Power iteration with two-sided bounds for two bosons and an impurity on a tetrahedron

The bonds ⟨ij⟩ are 1–2, 1–3, 1–4, 2–3, 2–4, 3–4. Two bosons hop with amplitude −t and an impurity with −t′. Two bosons on one site have energy U, and each boson on the impurity's site adds V. Enclose the lowest eigenvalue E₀ for
  (a) t = 1; t′ = 3; U = 3; V = −1
  (b) t = 1; t′ = 2; U = 3; V = −2
  (c) t = 2; t′ = 3; U = −4; V = −2
  (d) t = 2; t′ = 1; U = −4; V = 6

Bounds are rounded outwards (lower ones down, upper ones up). Percentages come from the rounded numbers as printed.

(a) Let ψ depend on the particles' sites, in the order named. No off-diagonal element is positive, so by Perron–Frobenius some ground state is nonnegative and has every symmetry. Up to the site permutations (1 2 3 4) and (1 2), and exchanging the bosons, the amplitudes (with their weights) are ψ₁ on [1,1,1] (4), ψ₂ on [1,1,2] (12), ψ₃ on [1,2,1] (24), ψ₄ on [1,2,3] (24). The weight w counts the configurations that share an amplitude. H is symmetric for the squared norm Σ wψ², and ⟨H⟩ = Σ wψ(Hψ)/Σ wψ². On the amplitudes, H acts as
  (Hψ)₁ = ψ₁ − 9ψ₂ − 6ψ₃
  (Hψ)₂ = −3ψ₁ − 3ψ₂ − 2ψ₃ − 4ψ₄
  (Hψ)₃ = −ψ₁ − ψ₂ − 6ψ₃ − 8ψ₄
  (Hψ)₄ = −2ψ₂ − 8ψ₃ − 5ψ₄

For any positive ψ, E₀ lies between the least and the greatest ratio Hψ/ψ (Collatz–Wielandt), taken entry by entry. A well-chosen constant minus H amplifies the ground state. Apply −1 − H repeatedly, removing common factors. Each row gives valid bounds, rounded outwards, with the first entry that sets each, and the best are kept:
ψ | Hψ | least ratio | greatest ratio
(1, 1, 1, 1) | (−14, −12, −16, −15) | −16.0000 (ψ₃) | −12.0000 (ψ₂)
(13, 11, 15, 14) | (−176, −158, −226, −212) | −15.1429 (ψ₄) | −13.5384 (ψ₁)
(163, 147, 211, 198) | (−2426, −2144, −3160, −2972) | −15.0102 (ψ₄) | −14.5850 (ψ₂)
The last ψ has ⟨H⟩ = −35488952/2374984 ≤ −14.9428.

Hence −15.0102 ≤ E₀ ≤ −14.9428, a gap of 0.48% of the trial energy's depth below the best unsymmetrized configuration (at −1). Numerically (uncertified) E₀ ≈ −14.9443, so the lower bound has 98% of the slack.

(b) Now
  (Hψ)₁ = −ψ₁ − 6ψ₂ − 6ψ₃
  (Hψ)₂ = −2ψ₁ − ψ₂ − 2ψ₃ − 4ψ₄
  (Hψ)₃ = −ψ₁ − ψ₂ − 6ψ₃ − 6ψ₄
  (Hψ)₄ = −2ψ₂ − 6ψ₃ − 4ψ₄

Apply 1 − H repeatedly:
ψ | Hψ | least ratio | greatest ratio
(1, 1, 1, 1) | (−13, −9, −14, −12) | −14.0000 (ψ₃) | −9.0000 (ψ₂)
(14, 10, 15, 13) | (−164, −120, −192, −162) | −12.8000 (ψ₃) | −11.7142 (ψ₁)
(178, 130, 207, 175) | (−2200, −1600, −2600, −2202) | −12.5829 (ψ₄) | −12.3076 (ψ₂)
The last ψ has ⟨H⟩ = −26227600/2092912 ≤ −12.5316.

Hence −12.5829 ≤ E₀ ≤ −12.5316, a gap of 0.49% of the trial energy's depth below the best unsymmetrized configuration (at −2). Numerically E₀ ≈ −12.5324, so the lower bound has 98% of the slack.

(c) Now
  (Hψ)₁ = −8ψ₁ − 9ψ₂ − 12ψ₃
  (Hψ)₂ = −3ψ₁ − 10ψ₂ − 4ψ₃ − 8ψ₄
  (Hψ)₃ = −2ψ₁ − 2ψ₂ − 9ψ₃ − 10ψ₄
  (Hψ)₄ = −4ψ₂ − 10ψ₃ − 7ψ₄

Apply −4 − H repeatedly:
ψ | Hψ | least ratio | greatest ratio
(1, 1, 1, 1) | (−29, −25, −23, −21) | −29.0000 (ψ₁) | −21.0000 (ψ₄)
(25, 21, 19, 17) | (−617, −497, −433, −393) | −24.6800 (ψ₁) | −22.7894 (ψ₃)
(517, 413, 357, 325) | (−12137, −9709, −8323, −7497) | −23.5085 (ψ₂) | −23.0676 (ψ₄)
The last ψ has ⟨H⟩ = −203005184/8709760 ≤ −23.3077.

Hence −23.5085 ≤ E₀ ≤ −23.3077, a gap of 1.3% of the trial energy's depth below the best unsymmetrized configuration (at −8). Numerically E₀ ≈ −23.3096, so the lower bound has over 99% of the slack.

(d) Now
  (Hψ)₁ = 8ψ₁ − 3ψ₂ − 12ψ₃
  (Hψ)₂ = −ψ₁ − 6ψ₂ − 4ψ₃ − 8ψ₄
  (Hψ)₃ = −2ψ₁ − 2ψ₂ + ψ₃ − 6ψ₄
  (Hψ)₄ = −4ψ₂ − 6ψ₃ − 5ψ₄

Apply 1 − H repeatedly:
ψ | Hψ | least ratio | greatest ratio
(1, 1, 1, 1) | (−7, −19, −9, −15) | −19.0000 (ψ₂) | −7.0000 (ψ₁)
(4, 10, 5, 8) | (−58, −148, −71, −110) | −14.8000 (ψ₂) | −13.7500 (ψ₄)
(31, 79, 38, 59) | (−445, −1129, −536, −839) | −14.3549 (ψ₁) | −14.1052 (ψ₃)
(238, 604, 287, 449) | (−3352, −8602, −4091, −6383) | −14.2544 (ψ₃) | −14.0840 (ψ₁)
The last ψ has ⟨H⟩ = −162500416/11419648 ≤ −14.2298.

Hence −14.2544 ≤ E₀ ≤ −14.2298, a gap of 0.24% of the trial energy's depth below the best unsymmetrized configuration (at −4). Numerically E₀ ≈ −14.2299, so the lower bound has over 99% of the slack.